Choosing moments to bound the energy of a seven-site cluster with 11 bonds in the Hubbard model

The seven sites have one orbital each, and the 11 bonds are 1–2–…–7, 1–4, 1–5, 2–5, 3–5 and 5–7. The Hamiltonian is H = −t Σ hᵢⱼ + U Σ nᵢ↑nᵢ↓, where hᵢⱼ = Σσ (c†ᵢσ cⱼσ + h.c.) hops along a bond. Here t = 1 and U = 6, so energies are in units of t.

E₀ is the lowest energy of this finite lattice model with five electrons. Which of nine families of constraints raise a lower bound on it most?

Bounds are rounded outwards (lower ones down, upper ones up), and in the table of candidates, shares between 1.5% and 2% are rounded down. Unless stated otherwise, gaps and percentages come from the printed numbers.

The one-electron levels are −3.489, −1.289, 0 (twice), 1, 1.778 and 2, so five free electrons leave an open shell, with one in the two orbitals at 0, at a total of −9.56. With the interaction, the best determinant found gives E₀ ≤ −5.581, and a Lanczos vector of spin 1/2 over 735 determinants gives E₀ ≤ −6.693. Their difference, 1.112, serves as the correlation energy.

A ground state chosen with total Sᶻ = ½ makes the matrix ⟨A†B⟩ positive semidefinite for A, B in any list of operators, and has ⟨A†(Σnᵢ − 5)⟩ = ⟨A†(Sᶻ − ½)⟩ = 0, so the least ⟨H⟩ under these conditions is a lower bound. The first list has 1, cᵢσ, nᵢ, nᵢ↑nᵢ↓, cᵢ↑cᵢ↓, the spins Sᵢ and their adjoints. Operators that lead to an impossible sector are set to annihilate the state. Averaging over the 16 permutations of the sites that preserve H leaves 78 unknown moments, and the bound is −9.557, which up to rounding is no better than dropping the interaction. No state has the optimal moments found. They make site 6 empty, single and double with probabilities p₀ = 0.168, p₁ = 0.832 and p₂ = 0.000, for which Cauchy–Schwarz limits √(⟨h₅₆⟩² + ⟨h₆₇⟩²) to √(8p₁)(√p₀ + √p₂) = 1.06, yet they have √(0.935² + 1.663²) = 1.91.

At site 1 the equations of motion are
  [c₁↑, H] = −c₂↑ − c₄↑ − c₅↑ + 6n₁↓c₁↑,
  [n₁↓c₁↑, H] = 6n₁↓c₁↑ − (n₁↓c₂↑ − S⁻₁c₂↓ + c†₂↓c₁↑c₁↓) − (n₁↓c₄↑ − S⁻₁c₄↓ + c†₄↓c₁↑c₁↓) − (n₁↓c₅↑ − S⁻₁c₅↓ + c†₅↓c₁↑c₁↓).
They suggest some of these nine candidates, each taken together with adjoints, spin-rotated images and i ↔ j:
- Hubbard operators: nᵢ↓cᵢ↑ on the 7 sites
- bond hops: c†ᵢσ cⱼσ′ on the 11 bonds
- spin-dressed electrons: Sᶻᵢcⱼ↑ + S⁻ᵢcⱼ↓ on the 11 bonds
- charge-dressed electrons: nᵢcⱼ↑ on the 11 bonds
- spin twists: Sᵢ×Sⱼ on the 11 bonds
- assisted hops: Σσ (nᵢ,−σ − ½)c†ᵢσ cⱼσ on the 11 bonds
- distant pair dressings: c†ₖ↓cᵢ↑cᵢ↓ on the 10 pairs i, k two bonds apart
- distant pairs: cᵢσ cₖσ′ on the 10 pairs i, k two bonds apart
- three-site density matrices: ρ ⪰ 0 on the 19 connected triples

Each round tries every candidate left. The table gives the share of the remaining gap that it closes, and the best is kept. A row ends when its family is kept. We stop after six rounds. Figures for sets whose bounds aren't printed use unrounded values.

candidate | round 1 | round 2 | round 3 | round 4 | round 5 | round 6
Hubbard operators | 69%
bond hops | 53% | 16% | 5% | 5% | 7% | 1.8%
spin-dressed electrons | 0% | 60%
charge-dressed electrons | 25% | 33% | 15% | 17% | 26%
spin twists | 0% | 0% | <0.1% | 0.1% | 0.1% | <0.1%
assisted hops | 43% | 12% | 3% | 2% | 1.6% | 2%
distant pair dressings | 2% | 22% | 8% | 22%
distant pairs | 0% | 0.3% | <0.1% | 0% | 0.3% | 0.1%
three-site density matrices | 63% | 52% | 32%

round | added | moments | largest block | seconds for the kept set | E₀ ≥ | gap/correlation energy
1 | Hubbard operators | 108 | 8 | 0.09 | −7.570 | 79%
2 | spin-dressed electrons | 237 | 13 | 0.1 | −7.043 | 31%
3 | three-site density matrices | 687 | 13 | 0.9 | −6.932 | 21%
4 | distant pair dressings | 795 | 16 | 1.5 | −6.880 | 17%
5 | charge-dressed electrons | 906 | 22 | 1.9 | −6.831 | 12%
6 | assisted hops | 934 | 22 | 1.6 | −6.828 | 12%

The spin-dressed electrons work together with the Hubbard operators: they raise the bound by under 0.001 in round 1, but by 0.527 in round 2. Once the Hubbard operators are in, the gain from bond hops falls from 1.527 to 0.137. Leaving one family out of the final set multiplies its gap by 2.3 (Hubbard operators), 1.87 (spin-dressed electrons), 1.75 (three-site density matrices), 1.43 (distant pair dressings), 1.36 (charge-dressed electrons) and 1.02 (assisted hops).

Here are some uncertified moments of the optima found, beside the symmetry-averaged trial state's. Spin correlations are left out where the energy needn't fix them yet.

moment | round 1 | round 2 | round 6 | trial state
⟨n₁⟩ | 0.770 | 0.686 | 0.684 | 0.671
⟨n₅⟩ | 0.611 | 0.655 | 0.662 | 0.651
⟨n₆⟩ | 0.655 | 0.801 | 0.801 | 0.832
⟨n₁↑n₁↓⟩ | 0.017 | 0.020 | 0.022 | 0.026
⟨n₅↑n₅↓⟩ | 0.041 | 0.050 | 0.053 | 0.052
⟨n₆↑n₆↓⟩ | 0.012 | 0.037 | 0.039 | 0.041
⟨h₁₂⟩ | 0.744 | 0.746 | 0.709 | 0.706
⟨h₁₅⟩ | 0.654 | 0.589 | 0.605 | 0.605
⟨h₅₆⟩ | 0.777 | 0.875 | 0.852 | 0.845
⟨h₆₇⟩ | 1.215 | 1.178 | 1.173 | 1.191
⟨S₁·S₂⟩ | – | −0.093 | −0.082 | −0.099
⟨S₁·S₅⟩ | – | −0.054 | −0.058 | −0.056
⟨S₅·S₆⟩ | – | −0.114 | −0.110 | −0.106
⟨S₆·S₇⟩ | – | −0.404 | −0.401 | −0.444

The mean occupations per one-electron orbital, each rounded on its own, are:

level | round 1 | round 2 | round 6 | trial state
−3.489 | 1.888 | 1.849 | 1.843 | 1.845
−1.289 | 1.448 | 1.657 | 1.632 | 1.699
0.000 | 0.796 | 0.612 | 0.607 | 0.542
1.000 | 0.047 | 0.212 | 0.215 | 0.237
1.778 | 0.026 | 0.045 | 0.045 | 0.042
2.000 | 0.000 | 0.014 | 0.051 | 0.094

With the multipliers checked in interval arithmetic, the families kept give −6.828 ≤ E₀ ≤ −6.693. For other values of U, here is the bracket with the first list and Hubbard operators, and the share of it that one more family closes.

U | −8 | −2 | 1 | 2 | 4 | 8 | 16
E₀ ≤ | −20.848 | −11.573 | −8.795 | −8.177 | −7.280 | −6.293 | −5.512
E₀ ≥ | −22.269 | −11.933 | −8.867 | −8.410 | −7.881 | −7.341 | −6.840
bond hops | 12% | 25% | 6% | 7% | 14% | 15% | 13%
spin-dressed electrons | 18% | 19% | 31% | 43% | 56% | 61% | 60%
charge-dressed electrons | 36% | 40% | 24% | 26% | 30% | 33% | 34%
spin twists | 0% | 0% | 0% | 0% | 0% | 0% | 0%
assisted hops | 9% | 2% | 0.3% | 3% | 10% | 14% | 18%
distant pair dressings | 19% | 32% | 26% | 23% | 23% | 19% | 12%
distant pairs | 0% | 0% | 0% | 0% | 0.2% | 0.2% | 0.1%
three-site density matrices | 64% | 57% | 34% | 42% | 50% | 52% | 51%